Sum-rule bounds on the polarizability of cyclic Li₂Cl₂

Li₂Cl₂ is a rhombus with Li on the y axis and Cl on the z axis. It has Li–Cl = 2.19 Å and ∠ClLiCl = 108°. Ĥ is the Coulomb Hamiltonian of 10 electrons (30 more are frozen) in 10 orbitals: 2b₃g² 3b₂u² 2b₃u² 5b₁u² 2b₂g² of Hartree–Fock (RHF) in aug-cc-pVDZ, and the 5 virtual combinations spanning their coupled response to an electric field along y. Its rounded integrals define a finite-basis problem, not the continuum one. Energies are in Eh, with totals counted from E(RHF) = −934.153 Eh. The Fock levels are 2b₃g −0.442 (91% on Cl), 3b₂u −0.439 (94% on Cl), 2b₃u −0.429 (91% on Cl), 5b₁u −0.424 (100% on Cl), 2b₂g −0.414 (100% on Cl), v₁ 0.129, v₂ 0.197, v₃ 0.200, v₄ 0.314 and v₅ 0.330. Percentages are uncertified weights of orbitals on sets of like atoms and, below, of vectors in excitations i → a of the RHF determinant (only the largest are listed).

ψ is the lowest of 2528 ¹Ag states (in D₂h). An excited state n, at ω above it, has strength s = |⟨n|Y|ψ⟩|², where Y sums the electrons' coordinates. Bound α_yy = 2Σs/ω in atomic units, from the sums m_k = Σsωᵏ, which are expectation values in ψ, and a sharp floor under ω. Bounds are rounded outwards. Widths are taken from the printed bounds; other table entries, intermediate steps and diagnostics use unrounded values.

Y takes ψ into 2428 excited ¹B₂u states, as 29% 2b₃g → v₃, 27% 3b₂u → v₁ and 15% 2b₃u → v₂. The lowest (69% 3b₂u → v₁) has ω ≥ Δ = 0.364. Both ψ and Δ come from an untimed diagonalization, and are then verified. The sums are m₀ = 8.86968, m₁ = 4.29271, m₂ = 2.15155 and m₃ = 1.11747. Putting every ω at Δ gives Unsöld's α_yy ≤ 2m₀/Δ = 17.739/0.364 ≈ 48.8. The mean is a₁ = m₁/m₀ = 0.48398, so by convexity α_yy ≥ 17.739/0.48398 ≈ 36.6. With the variance b₁² = m₂/m₀ − a₁² ≈ 0.00834, the worst case is a 2×2 matrix with elements a₁, b₁ and a* that has one level at Δ. That needs a* = 0.364 + 0.00834/(0.48398 − 0.364) ≈ 0.4335, so α_yy ≤ 17.739/(0.48398 − 0.00834/0.4335) ≈ 38.2. From m₃ the true element is a₂ ≈ 0.5457, and 17.739/(0.48398 − 0.00834/0.5457) ≈ 37.84 is a lower bound again. In general the sums through m_2k fix k Lanczos steps, and α_yy = 2m₀/(a₁ − b₁²/(a₂ − b₂²/…)). As the derivatives of 1/ω alternate in sign, this is too low when cut off after a_k (Gauss), and too high when closed by the a* that puts a pole at Δ (Radau):
k | a_k | b_k | a* | α_yy ≥ | ≤ | width/middle
1 | 0.4840 | 0.09133 | 0.4335 | 36.6 | 38.2 | 4.3%
2 | 0.5457 | 0.2622 | 0.9769 | 37.84 | 38.04 | 0.53%
3 | 1.539 | 0.3397 | 0.5692 | 37.959 | 37.978 | 0.050%
4 | 1.005 | 0.5904 | 1.164 | 37.9688 | 37.9736 | 0.013%

The 4 steps take 25 ms. At k = 2, Gauss puts the rounded strengths 5.854 at 0.418 and 3.016 at 0.611, and Radau 2.916 at 0.364, 5.917 at 0.539 and 0.036 at 1.103. The uncertified spectrum's main lines are 1.94 at 0.365 (69% 3b₂u → v₁), 2.56 at 0.433 (73% 2b₃u → v₂) and 3.58 at 0.582 (64% 5b₁u → v₅). Radau's pole at Δ gives 42% of its bound, and the real level 28% of α_yy. The upper side has 32% of the unrounded slack. The oscillator strengths sum to 2m₁ = 8.59, against 10 active electrons.

For comparison, coupled Hartree–Fock with all electrons and all of aug-cc-pVDZ gives α_yy = 41.1 (uncertified). At a frequency ν < 0.364, 2/ω becomes 1/(ω − ν) + 1/(ω + ν). At k = 4, the ν² coefficient of α_yy lies in [192.34, 192.88], and α_yy(ν) in:
ν | k = 1 | k = 2 | k = 4
0.11 | [38.6, 40.9] | [40.25, 40.60] | [40.468, 40.483]
0.22 | [46.1, 52.3] | [50.0, 51.7] | [50.91, 51.07]
0.33 | [68.5, 131.9] | [87.9, 125.2] | [101, 113]